The saturation field of the spin-(1, 2) Heisenberg chain with biquadratic exchange

Each cell n ∈ ℤ has spins aₙ and bₙ of lengths 1 and 2 (ħ = 1), and

H = H₀ − h Sᶻ_total, with H₀ = Σₙ [aₙ·bₙ + bₙ·aₙ₊₁ − 0.1 [(aₙ·bₙ)² + (bₙ·aₙ₊₁)²]].

Bracket h_sat, the least h at which the polarized state is a ground state.

Bounds and percentage ranges are rounded outwards (lower ends down, upper ends up). Excesses come from the printed numbers.

The polarized state has ⟨H₀⟩ = 2 × 2 − 2 × 0.1 × 4 = 3.2 per cell. A magnon (one spin lowered by a step) of momentum k costs an eigenvalue of h + T, where the Hermitian matrix T has

T_aa = −3.6, T_bb = −1.8, T_ab = 0.9√2 (1 + e^(−ik)).

With u = cos k, det(h + T) = h² − 5.4h − 3.24u + 3.24. This is h(h − 5.4) at k = 0 and (h − 3.6)(h − 1.8) at k = π. Over all k, the largest root in h occurs at k = 0. Below it a magnon lowers the energy, so h_sat ≥ h₁ = 5.4, where det(h + T) = −3.24(u − 1).

N magnons that change H₀ by E prove h_sat ≥ −E/N. A site named twice is lowered twice. On Bloch sums of the magnon pairs a₁a₁, a₁b₁, a₁a₂ and b₁a₂ with momentum 0, H₀ changes by [[−8.4, 1.2√2, 0, 1.2√2], [1.2√2, −4.8, 0.9√2, 0], [0, 0.9√2, −7.2, 0.9√2], [1.2√2, 0, 0.9√2, −4.8]], with lowest level at most −9.8851, so h_sat ≥ 4.9425, not yet above h₁. Each row below limits the span from the first magnon to the last, in sites ordered a₁, b₁, a₂, …, which cramps the larger N.

N | greatest span | states | momentum | mean span | h_sat ≥ | above h₁?
2 | 48 | 98 | 0 | 4.1 | 5.4146 | yes
3 | 24 | 649 | 0 | 10.4 | 5.4097 | yes
4 | 12 | 885 | 0 | 7.6 | 5.3717 | no
5 | 8 | 872 | 0 | 6.2 | 5.2180 | no
6 | 6 | 662 | 0 | 5.1 | 4.9133 | no

The two magnons favour a₁a₁ (17%), a₁a₂ (12%) and a₁a₃ (7.4%), with the rest spread over other configurations. A matrix-product state of bond dimension 16 has ⟨H₀⟩ ≤ 1.62295 and ⟨Sᶻ⟩ ≥ 2.70877 per cell, which gives h_sat ≥ (3.2 − 1.62295)/(3 − 2.70877) ≥ 5.4151.

From above, H is the sum of the translates of

K = a₁·b₁ + b₁·a₂ − (1/10) [(a₁·b₁)² + (b₁·a₂)²] − h[(1/2) (aᶻ₁ + aᶻ₂) + bᶻ₁],

whose polarized state lies below all its states with 1, 2, 3 and 4 magnons beyond h ≈ 5.400, 5.470, 5.099 and 4.751 respectively (no larger number needs more than the highest of these), so h_sat ≤ 5.470. Longer runs of sites, and added terms that cancel between translates, give these upper bounds:

best cluster tried of each length | equal shares | best terms added | excess over 5.4151 | time
a₁b₁a₂ | 5.470 | 5.470 | 1.0% | 0.05 s
a₁…b₂ | 7.530 | 5.461 | 0.85% | 0.2 s
a₁…a₃ | 7.086 | 5.449 | 0.63% | 0.6 s

So 5.4151 ≤ h_sat ≤ 5.449, which exceeds h₁ by 0.27 to 0.91%. The lower bound comes from the matrix-product state, and the upper from the row a₁…a₃, by separate certificates that are not printed.

With coupling g on (aₙ·bₙ)² + (bₙ·aₙ₊₁)², and 2, 3 and 4 magnons kept within spans of only 32, 16 and 10 sites, which can understate or hide their binding:

g | h₁ | reached at | from 2 to 4 magnons | best upper bound on a₁…a₃
−0.05 | 5.7 | k = 0 | not needed | 5.7001
−0.15 | 5.1 | k = 0 | 5.4130 (N = 2) | 5.4724
−0.2 | 4.8 | k = 0 | 5.5257 (N = 2) | 5.5662
−0.3 | 4.2 | k = 0 | 5.8385 (N = 2) | 5.8550
−0.4 | 3.6 | k = 0 | 6.1921 (N = 2) | 6.1990